8 to 59 fermions held together by springs and Coulomb repulsion

N identical fermions move in the three-dimensional continuum at zero total momentum, with H = Σpᵢ²/2m + Σv(rᵢⱼ) over all pairs and v(r) = r² + 0.5/r. Units are ħ = m = 1. They have three spin states. Bound the bottom E of the spectrum when these hold 3 + 3 + 2, 4 + 4 + 4, 10 + 9 + 9 or 20 + 20 + 19 particles.

Bounds are rounded outwards (lower ones down, upper ones up), with each boson energy in the summary rounded up. Gaps come from the printed numbers.

Pairs. At zero total momentum H is the sum over pairs of ap² + v with a = 2/N (Hall–Post), so an even pair is above that operator's lowest even level, and an odd pair above its lowest odd one. Even pairs outnumber odd ones by at most Σ(column − row) over the Young diagram whose columns are the spin populations.
Stars. H is also half the sum, over each choice of a central particle, of the others moving independently around it in ap² + v with a = 1/(N − 1) (Lévy-Leblond). They must fill its levels by Pauli's rule. Let Fₙ be the sum of the lowest n states; labels such as 1p count the levels within a partial wave. A spin state with n particles then contributes [(N − n)Fₙ + nFₙ₋₁]/2.
Upper bounds come from determinants of oscillator orbitals, the lowest being exp(−r²/2s), filled in the order x, y, z, xx, xy, xz, yy, …. With Q quanta, their internal kinetic energy is (Q + (3/2)(N − 1))/2s, and their potential energy is a sum of Talmi integrals Iₖ, the means of v in the densities r²ᵏ exp(−r²/2s). As v is convex in r², any tangent α + λr² lies below it, and that solvable problem bounds E from the same side (envelope theory).

N = 3 + 3 + 2. At a = 1/4 the even and odd levels are at least 2.230 and 3.015. The diagram gives 0, so at least 14 of the 28 pairs are odd, and E ≥ 14 × 2.230 + 14 × 3.015 ≥ 73.43. At a = 1/7 the lowest states are at or above 1.940 (1s) and 2.472 (1p ×3), so E ≥ 5 F₃ + 6 F₂ + F₁ = 5 × 6.884 + 6 × 4.412 + 1 × 1.940 ≥ 62.83. The determinant has Q = 5 and ⟨H⟩ = 7.75/s + 12I₀ + 12I₁ + 4I₂. At s = 0.286, I₀, I₁, … ≈ 1.6040, 1.9273, 2.3999, so ⟨H⟩ ≈ 27.10 + 51.98 and E ≤ 79.08. The tangent at r = 1.11 has α ≈ 0.6757 and λ ≈ 0.8172, so E ≥ 28α + 15.5√(16λ) ≥ 74.96.

N = 4 + 4 + 4. At a = 1/6 the even and odd levels are at least 2.010 and 2.605. The diagram gives −6, so at least 36 of the 66 pairs are odd, and E ≥ 30 × 2.010 + 36 × 2.605 ≥ 154.0. At a = 1/11 the lowest states are at or above 1.770 (1s) and 2.148 (1p ×3), so E ≥ 12 F₄ + 6 F₃ = 12 × 8.214 + 6 × 6.066 ≥ 134.9. The determinant has Q = 9 and ⟨H⟩ = 12.75/s + (93/4)I₀ + (63/2)I₁ + (45/4)I₂. At s = 0.24, I₀, I₁, … ≈ 1.534, 1.743, 2.114, so ⟨H⟩ ≈ 53.1 + 114.4 and E ≤ 167.5. The tangent at r = 1.04 has α ≈ 0.7212 and λ ≈ 0.7778, so E ≥ 66α + 25.5√(24λ) ≥ 157.7.

N = 10 + 9 + 9. At a = 1/14 the even and odd levels are at least 1.697 and 2.009. The diagram gives −90, so at least 234 of the 378 pairs are odd, and E ≥ 144 × 1.697 + 234 × 2.009 ≥ 714.4. At a = 1/27 the lowest states are at or above 1.545 (1s), 1.723 (1p ×3), 1.987 (1d ×5) and 2.241 (2s), so E ≥ 9 F₁₀ + 24 F₉ + 9 F₈ = 9 × 18.890 + 24 × 16.649 + 9 × 14.662 ≥ 701.5. The determinant has Q = 41 and ⟨H⟩ = 40.75/s + (325/4)I₀ + (1383/8)I₁ + (37/8)I₂ + (681/8)I₃ + (273/8)I₄. At s = 0.164, I₀, I₁, … ≈ 1.47712, 1.47675, 1.67340, 1.92634, 2.20430, so ⟨H⟩ ≈ 248.48 + 622.25 and E ≤ 870.8. The tangent at r = 0.973 has α ≈ 0.7708 and λ ≈ 0.7286, so E ≥ 378α + 81.5√(56λ) ≥ 811.9.

N = 20 + 20 + 19. At a = 2/59 the even and odd levels are at least 1.528 and 1.693. The diagram gives −493, so at least 1102 of the 1711 pairs are odd, and E ≥ 609 × 1.528 + 1102 × 1.693 ≥ 2796. At a = 1/58 the lowest states are at or above 1.427 (1s), 1.514 (1p ×3), 1.660 (1d ×5), 1.841 (1f ×7), 1.896 (2s) and 1.994 (2p ×3), so E ≥ 39 F₂₀ + 40 F₁₉ + 9.5 F₁₈ = 39 × 35.034 + 40 × 33.040 + 9.5 × 31.046 ≥ 2982. The determinant has Q = 132 and ⟨H⟩ = 109.5/s + ⟨V⟩. At s = 0.118, ⟨H⟩ ≈ 928.0 + 2710.4 and E ≤ 3639. The tangent at r = 0.919 has α ≈ 0.8161 and λ ≈ 0.6779, so E ≥ 1711α + 219√(118λ) ≥ 3355.

Summary. The first bound puts every pair in the even level. The gap is between the best lower bound and the upper one, relative to the trial state's kinetic energy.
N | no Pauli rule | parity | stars | envelope | upper bound | gap
3 + 3 + 2 | 62.44 | 73.43 | 62.83 | 74.96 | 79.08 | 15% (envelope)
4 + 4 + 4 | 132.6 | 154.0 | 134.9 | 157.7 | 167.5 | 18% (envelope)
10 + 9 + 9 | 641.4 | 714.4 | 701.5 | 811.9 | 870.8 | 24% (envelope)
20 + 20 + 19 | 2614 | 2796 | 2982 | 3355 | 3639 | 31% (envelope)
Subtracting the energy of a Gaussian state of as many bosons proves that antisymmetry costs at least 74.96 − 63.03 = 11.93 for N = 8, 157.7 − 134.7 = 23.0 for N = 12, 811.9 − 663.1 = 148.8 for N = 28 and 3355 − 2770 = 585 for N = 59.